Bounds on the magnetization of the ionic Hubbard model on a chain with triangles, hexagons and four sites per cell at n = 1

Spin-½ electrons move on an infinite one-dimensional lattice with sites A, B, C and D in each cell. Each cell's bonds, with the far end's cell offset in brackets, are of four types:
  α: A–C, A–D
  β: C–D
  γ: A–A(1)
  δ: B–D(1), C–B(1)
Coordination numbers are 4 for A, 2 for B, and 3 for C and D.

  H = −Σ_bonds t T_ij + Σ_sites [U d_i + ε n_i],

with T_ij = Σ_σ (c†_iσ c_jσ + h.c.), n_i = n_i↑ + n_i↓ and d_i = n_i↑ n_i↓. Here t = 1 and U = 2; ε = 1 on A; ε = −1 on B, C and D. There is n = 1 electron per site. Let m be twice the total Sᶻ per site, and e(m) the lowest energy per site at that m. How large can m be in a ground state, with and without a field term −b m?

Bounds are rounded outwards (lower ones down, upper ones up), and the lines' intercepts down; a tiny safety margin can shift even round values. Percentages come from the printed numbers, and the percentage of saturation is rounded up.

Lower bounds come from Anderson's argument. In a symmetry-averaged state equivalent terms have equal means, so one cell of H − μ Σ n_i − 2bSᶻ has the same mean as any cluster operator h with the same total coefficient for each type of term. That mean is at least the lowest level of h over all particle numbers, or the sum of these if several clusters share h. The equivalent sites are C ~ D. The coefficients are optimized on the sites A0 C0 D0 A1 (I) and A0 C0 D0 B1 (II), and then on A0 B0 A1 C1 D1 A2 B2, in 2 s a point. Sites are named by position, so B1 is site B of cell 1. Upper bounds are from matrix-product states of bond dimension up to 56. The gap between the two is given relative to the energy 1.137 that the lowest trial state gains over uncorrelated sites, filled at random so as to minimize just the on-site terms. These have energy −0.500.

At m = 1/4, with sites numbered from 1 as listed, the coefficients on four sites, at μ = 0.61 and b = 0.9, round to
  h on I = −0.87(T_12 + T_13)/2 − 0.08 T_23 − T_14 + 1.44 d_1 + 0.73 d_4 + 0.23(d_2 + d_3)/2 + 0.22 n_1 + 0.12 n_4 − 0.24(n_2 + n_3)/2 − 1.14 Sᶻ_1 − 0.1 Sᶻ_4 + 0.02(Sᶻ_2 + Sᶻ_3)/2.
  h on II = −0.76 T_12 − 0.37 T_13 − 0.92 T_23 − 2 T_24 − 0.17 d_1 + 2 d_4 + 3.6 d_2 + 0.17 d_3 + 0.05 n_1 − 1.61 n_4 − 2.67 n_2 − 0.31 n_3 − 0.56 Sᶻ_1 − 1.8 Sᶻ_4 − 3.11 Sᶻ_2 − 0.51 Sᶻ_3.
With 0, 1, 2, … electrons the lowest levels are about 0.00, −1.37, −1.95, −2.008, −2.007, −1.94, −1.78, −0.27, 2.60 on I; 0.00, −5.75, −7.78, −8.878, −8.880, −8.874, −8.37, −7.67, −3.48 on II. The proved minima give e ≥ [−2.0077 − 8.8800 + 0.61 × 4 + 0.9]/4 ≥ −1.887.

At m = 5/6, the coefficients on four sites, at μ = 0.77 and b = 2.64, round to
  h on I = −1.89(T_12 + T_13)/2 − T_23 − T_14 + 1.3 d_1 + 0.72 d_4 + 3.91(d_2 + d_3)/2 + 0.33 n_1 − 0.14 n_4 − 3.5(n_2 + n_3)/2 − 3.54 Sᶻ_1 − 1.61 Sᶻ_4 − 7.58(Sᶻ_2 + Sᶻ_3)/2.
  h on II = −0.11 T_12 − 2 T_24 − 0.02 d_1 + 2 d_4 + 0.09 d_2 + 0.04 n_1 − 1.77 n_4 − 0.04 n_2 − 0.13 Sᶻ_1 − 5.28 Sᶻ_4 − 2.98 Sᶻ_2.
The levels are about 0.00, −5.16, −7.80, −9.676, −9.676, −9.39, −8.09, −4.99, −0.69 on I; 0.00, −5.43, −5.960, −5.965, −5.965, −5.965, −5.964, −5.78, −1.47 on II. The proved minima give e ≥ [−9.6763 − 5.9651 + 0.77 × 4 + 2.64 × 10/3]/4 ≥ −0.941. A separate certificate, not shown, has less rounded coefficients, and its own minima over all particle numbers give −0.940.

The table's other lower bounds, including all those on 7 sites, come from separate certificates that are not shown. Unless stated otherwise, what follows uses the better lower bound in each row. Full polarization is m = 1. Each certificate holds at every m, as a line of slope b below e(m).
m | lower bound, 4 sites | lower bound, 7 sites | upper bound | gap | the better bound's line
0 | −1.950 | −1.838 | −1.637 | 18% | −1.838
1/4 | −1.887 | −1.710 | −1.505 | 18% | −1.945 + 0.937m
1/2 | −1.615 | −1.441 | −1.344 | 8.5% | −1.987 + 1.092m
2/3 | −1.327 | −1.240 | −1.134 | 9.3% | −2.155 + 1.372m
3/4 | −1.160 | −1.102 | −1.030 | 6.3% | −2.518 + 1.887m
5/6 | −0.940 | −0.932 | −0.885 | 4.1% | −3.087 + 2.586m
The fully polarized state is a single product state, with e(1) = −0.5 exactly.

Without a field, no line may lie above a trial energy at the ground state's m. Here the state with m = 0 reaches −1.637, so m ≤ (−1.637 + 1.987)/1.092 ≤ 0.33. That is 33% of saturation at most. By convexity and spin reversal e(0) is the minimum, so full polarization costs at least −0.500 + 1.637 = 1.137 and at most −0.500 + 1.838 = 1.338 per site. To beat the state with m = 5/6, saturation needs b ≥ (−0.500 + 0.885)/(1/6) ≥ 2.310.

In a field, m minimizes e − bm. A line a + sm and a trial value Φ of e − bm then require a + (s − b)m ≤ Φ.
  At b = 0.5 the state with m = 0 reaches −1.637, so m ≤ (−1.637 + 1.987)/(1.092 − 0.5) ≤ 0.60.
  At b = 1 the state with m = 1/2 reaches −1.844, so m ≤ (−1.844 + 2.518)/(1.887 − 1) ≤ 0.76.
  At b = 1.6 the state with m = 3/4 reaches −2.230, so m ≥ (−2.230 + 1.987)/(1.092 − 1.6) ≥ 0.47 and m ≤ (−2.230 + 3.087)/(2.586 − 1.6) ≤ 0.87.
  At b = 2.1 the state with m = 5/6 reaches −2.635, so m ≥ (−2.635 + 2.155)/(1.372 − 2.1) ≥ 0.65 and m ≤ (−2.635 + 3.087)/(2.586 − 2.1) ≤ 0.94.

Convexity also brackets the field that holds a given m between chords (lower limits under 0.01 are left out):
  m = 1/4: b ≤ (−1.030 + 1.710)/0.5 ≤ 1.36
  m = 1/2: b ≥ (−1.441 + 1.637)/0.5 ≥ 0.39 and b ≤ (−1.030 + 1.441)/0.25 ≤ 1.65
  m = 2/3: b ≥ (−1.240 + 1.505)/(5/12) ≥ 0.63 and b ≤ (−0.885 + 1.240)/(1/6) ≤ 2.13
  m = 3/4: b ≥ (−1.102 + 1.344)/0.25 ≥ 0.96 and b ≤ (−0.500 + 1.102)/0.25 ≤ 2.41
  m = 5/6: b ≥ (−0.932 + 1.344)/(1/3) ≥ 1.23 and b ≤ (−0.500 + 0.932)/(1/6) ≤ 2.60